Anticommutation bounds for the XYZ model on a 10-site fragment of the body-centred cubic lattice

With Pauli matrices X, Y, Z on 10 sites, H is the sum of
2XᵢXⱼ + 3YᵢYⱼ − 4ZᵢZⱼ on i–j = 1–3, 1–4, 2–3, 2–4, 3–5, 3–6, 4–5, 4–6, 4–7, 5–8, 6–8, 7–8, 8–9, 8–10
Bound its lowest eigenvalue E₀.

Bounds, including those on the stars' eigenvalues, are rounded outwards (lower ones down, upper ones up). Percentages come from the printed bounds.

The 42 terms alone give E₀ ≥ −14×2 − 14×3 − 14×4 = −126. If strings P anticommute in pairs, (Σ cP)² = Σ c². Split H into such groups, and add up their minima:
  2X₁X₃ − 4Z₂Z₃ + 3Y₃Y₅ ≥ −√29
  3Y₁Y₃ − 4Z₃Z₅ + 2X₃X₆ ≥ −√29
  −4Z₁Z₃ + 2X₂X₃ + 3Y₃Y₆ ≥ −√29
  2X₁X₄ + 3Y₄Y₅ − 4Z₄Z₆ ≥ −√29
  3Y₁Y₄ − 4Z₂Z₄ + 2X₄X₇ ≥ −√29
  −4Z₁Z₄ + 2X₂X₄ + 3Y₄Y₆ ≥ −√29
  3Y₂Y₃ + 2X₃X₅ − 4Z₃Z₆ ≥ −√29
  3Y₂Y₄ + 2X₄X₅ − 4Z₄Z₇ ≥ −√29
  −4Z₄Z₅ + 2X₄X₆ + 3Y₄Y₇ ≥ −√29
  2X₅X₈ − 4Z₇Z₈ + 3Y₈Y₁₀ ≥ −√29
  3Y₅Y₈ + 2X₆X₈ − 4Z₈Z₁₀ ≥ −√29
  −4Z₅Z₈ + 3Y₇Y₈ + 2X₈X₉ ≥ −√29
  3Y₆Y₈ − 4Z₈Z₉ + 2X₈X₁₀ ≥ −√29
  −4Z₆Z₈ + 2X₇X₈ + 3Y₈Y₉ ≥ −√29
So E₀ ≥ −14×√29 ≥ −75.393.

Or split H into stars, each with half of each of one site's bonds. Their lowest eigenvalues are at least −4.188 for {1,2,7}, −8.14 for {3}, −10.146 for {4,8}, −6.233 for {5,6} and −2.501 for {9,10}, so E₀ ≥ −58.464.

From above, take a stabilizer state with Z₁Z₃ = Z₁Z₄ = Z₂Z₃ = Z₃Z₅ = Z₃Z₆ = Z₄Z₇ = Z₅Z₈ = Z₈Z₉ = Z₈Z₁₀ = +1. Then Z₂Z₄ = Z₁Z₃·Z₁Z₄·Z₂Z₃ = +1, Z₄Z₅ = Z₁Z₃·Z₁Z₄·Z₃Z₅ = +1, Z₄Z₆ = Z₁Z₃·Z₁Z₄·Z₃Z₆ = +1, Z₆Z₈ = Z₃Z₅·Z₃Z₆·Z₅Z₈ = +1 and Z₇Z₈ = Z₁Z₃·Z₁Z₄·Z₃Z₅·Z₄Z₇·Z₅Z₈ = +1. The other 28 terms average 0, as each anticommutes with one of these (X₁X₃ with Z₁Z₄, Y₁Y₃ with Z₁Z₄, X₁X₄ with Z₁Z₃, Y₁Y₄ with Z₁Z₃, X₂X₃ with Z₁Z₃, Y₂Y₃ with Z₁Z₃, X₂X₄ with Z₁Z₄, Y₂Y₄ with Z₁Z₄, …). So E₀ ≤ −14×4 = −56.

Diagonalization certifies −56.53057 ≤ E₀ ≤ −56.53056. Relative to that upper bound, the groups are 33% off, the stars 3.4% and the stabilizer state 0.94%. A moment bound minimizes ⟨H⟩ requiring only ⟨O†O⟩ ≥ 0, for O in the span of 1 and:
  the 30 single Paulis (72 moments after symmetry): no gain over −126
  the 42 terms, knowing only which anticommute (Lovász): E₀ ≥ −75.393, 33% off
  the terms, with their true products (231 moments): E₀ ≥ −57.001, 0.83% off
  + all strings on a site or bond (426 moments, 0.2 s): E₀ ≥ −56.655, 0.22% off
  + products of touching terms (2421 moments, 23 s): E₀ ≥ −56.5328, 0.0040% off

Uncertified means of each type of term:
term | Lovász | last relaxation | a ground state
XX | −0.371 | 0.070 | 0.069
YY | −0.557 | −0.086 | −0.086
ZZ | 0.743 | 0.980 | 0.980